Building a superpotential for a harmonic trap with a soft Coulomb centre, one function at a time

In the continuum in three dimensions, H = −½∇² + V(r) (ħ = 1, unit mass), with V(r) = r²/2 + 10/√(1 + r²). Bound the lowest level E with ℓ = 0 and with ℓ = 1 by factorizing H. Errors are relative to the kinetic energy.

Bounds are rounded outwards (lower ones down, upper ones up). Errors come from the printed numbers, unless stated otherwise.

For ℓ = 0 and any φ(r), let A = d/dr − 1/r + φ. On reduced radial functions H = ½A†A + L, where L = V + ½(φ′ + 2φ/r − φ²), so E ≥ inf L (Barta), as A†A ≥ 0. If the solution of Au = 0 has a finite norm and energy, it gives the upper bound ⟨L⟩. Maximizing inf L is a convex problem. Of 33 candidate terms, each step adds the one that does best and can be rounded and proved in interval arithmetic, with near ties going to the shorter formula. A few of the others, picked by rank, are compared with it, using unrounded and uncertified optima. The tables give each step's bounds, L at a few radii, and the time to round and prove the lower bound. Errors are measured from the middle of the node count's interval.

1. Alone, r leaves an error of 123%. Using r/√(25 + r²) instead would make it about the same, and using r/(25 + r²) instead would make it 1.1 times as large. With φ = 0.4r, L = 0.6 + 0.42r² + 10/√(1 + r²) ≥ 6.749, tightest at r ≈ 2.1. Here u = r exp(−0.2r²).
2. Adding r/(1 + r²) removes 87% of the error. That gain would be 94% as large with r e^(−0.25r²), under 1% with e^(−r) and under 1% with a constant. With φ = 0.83r − 2.7r/(1 + r²), L = 1.245 + 0.15555r² + 10/√(1 + r²) − 4.05/(1 + r²) + 2.241r²/(1 + r²) − 0.945r²/(1 + r²)² ≥ 7.165, tightest at r ≈ 2.2. Here u = r (1 + r²)^(1.35) exp(−0.415r²).
3. Adding r/(4 + r²) removes 99% of the error. That gain would be 94% as large with r e^(−0.25r²), 62% with r/√(1 + r²) and 9.9% with √r. With φ = 0.978r − 2.394r/(1 + r²) − 1.728r/(4 + r²), L = 1.467 + 0.021758r² + 10/√(1 + r²) − 3.591/(1 + r²) + 2.341332r²/(1 + r²) − 2.592/(4 + r²) + 1.689984r²/(4 + r²) − 0.471618r²/(1 + r²)² − 4.136832r²/((1 + r²)(4 + r²)) + 0.235008r²/(4 + r²)² ≥ 7.22722, tightest at r ≈ 1.7 and 2.8.
4. Adding r e^(−r²) removes 74% of the error. That gain would be 68% as large with r/(0.25 + r²). With φ = 0.9817r − 2.33r/(1 + r²) − 1.8569r/(4 + r²) − 0.0353r e^(−r²), φ′ = 0.9817 + 2.33(1 + r)(r − 1)/(1 + r²)² + 1.8569(2 + r)(r − 2)/(4 + r²)² + 0.0353(2r² − 1)e^(−r²) and L ≥ 7.22784, tightest at r ≈ 1.9.
5. Adding r e^(−0.5r) removes 45% of the error. That gain would be 97% as large with r/√(4 + r²). With φ = 0.9806r − 2.347r/(1 + r²) − 1.9r/(4 + r²) − 0.0295r e^(−r²) + 0.02651r e^(−0.5r), φ′ = 0.9806 + 2.347(1 + r)(r − 1)/(1 + r²)² + 1.9(2 + r)(r − 2)/(4 + r²)² + 0.0295(2r² − 1)e^(−r²) + 0.013255(2 − r)e^(−0.5r) and L ≥ 7.22794, tightest at r ≈ 0.73, 1.8 and 2.8.

A validated node count gives 7.228063409 < E < 7.228063410, with a kinetic energy near 0.390.
step | lower | error | upper | error | L(0.6) | L(1.4) | L(2) | L(2.6) | L(3) | time
1 | 6.749 | 123% | 7.446 | 56% | 9.326 | 7.236 | 6.752 | 7.029 | 7.542 | 6 ms
2 | 7.165 | 16% | 7.2302 | 0.55% | 7.307 | 7.267 | 7.171 | 7.211 | 7.334 | 20 ms
3 | 7.22722 | 0.22% | 7.22806426 | 0.00022% | 7.23563 | 7.22792 | 7.22757 | 7.22743 | 7.22748 | 60 ms
4 | 7.22784 | 0.057% | 7.228063429 | 5.0×10⁻⁶% | 7.22787 | 7.22824 | 7.22788 | 7.22819 | 7.22791 | 90 ms
5 | 7.22794 | 0.032% | 7.228063501 | 0.000023% | 7.22798 | 7.22805 | 7.22798 | 7.22800 | 7.22808 | 0.2 s

Refitting without one term multiplies the final unrounded error by 970 (r), 410 (r/(1 + r²)), 84 (r/(4 + r²)), 5.1 (r e^(−r²)) and 1.8 (r e^(−0.5r)). At step 5 the dual optimum (uncertified), the lowest-energy distribution that these terms can't rule out, puts probabilities 0.10, 0.61 and 0.29 at r ≈ 0.884, 1.78 and 2.78. Its ⟨r⟩ ≈ 1.98 and ⟨V⟩ ≈ 6.84 compare with the true 1.98 and 6.84.

For ℓ = 1, L = V + ½(φ′ + 4φ/r − φ²).

1. Alone, r leaves an error of 49%. Using r/√(25 + r²) instead would make it 1.1 times as large, and using r/(25 + r²) instead would make it 1.2 times as large. With φ = 0.5r, L = 1.25 + 0.375r² + 10/√(1 + r²) ≥ 7.2, tightest at r ≈ 2.1. Here u = r² exp(−0.25r²).
2. Adding r e^(−0.25r²) removes 88% of the error. That gain would be 87% as large with r/(4 + r²). With φ = 0.77r − 0.89r e^(−0.25r²), L = 1.925 + 0.20355r² + 10/√(1 + r²) − 2.225e^(−0.25r²) + 0.9078r²e^(−0.25r²) − 0.39605r²e^(−0.5r²) ≥ 7.505, tightest at r ≈ 1.8 and 3.0. Here u = r² exp(−0.385r² − 1.78e^(−0.25r²)).
3. Adding r e^(−r²) removes 86% of the error. That gain would be 98% as large with r/(1 + r²). With φ = 0.754r − 0.8684r e^(−0.25r²) − 0.678r e^(−r²), L = 1.885 + 0.215742r² + 10/√(1 + r²) − 2.171e^(−0.25r²) + 0.8718736r²e^(−0.25r²) − 0.37705928r²e^(−0.5r²) − 1.695e^(−r²) + 1.189212r²e^(−r²) − 0.5887752r²e^(−1.25r²) − 0.229842r²e^(−2r²) ≥ 7.5396, tightest at r ≈ 1.2, 1.8 and 2.7.

A validated node count gives 7.545451 < E < 7.545452, with a kinetic energy near 0.708.
step | lower | error | upper | error | L(0.8) | L(1.6) | L(2.1) | L(2.7) | L(4) | time
1 | 7.2 | 49% | 7.641 | 13% | 9.299 | 7.510 | 7.203 | 7.457 | 9.675 | 5 ms
2 | 7.505 | 5.7% | 7.5491 | 0.52% | 8.279 | 7.516 | 7.520 | 7.517 | 7.830 | 20 ms
3 | 7.5396 | 0.83% | 7.54574 | 0.041% | 7.5794 | 7.5404 | 7.5408 | 7.5398 | 7.9759 | 60 ms

At step 2 the dual optimum (uncertified), the lowest-energy distribution that these terms can't rule out, puts probabilities 0.73 and 0.27 at r ≈ 1.79 and 2.99. Its ⟨r⟩ ≈ 2.11 and ⟨V⟩ ≈ 6.79 compare with the true 2.13 and 6.84.

These factorizations alone put the excitation energy between 0.3115 and 0.3178.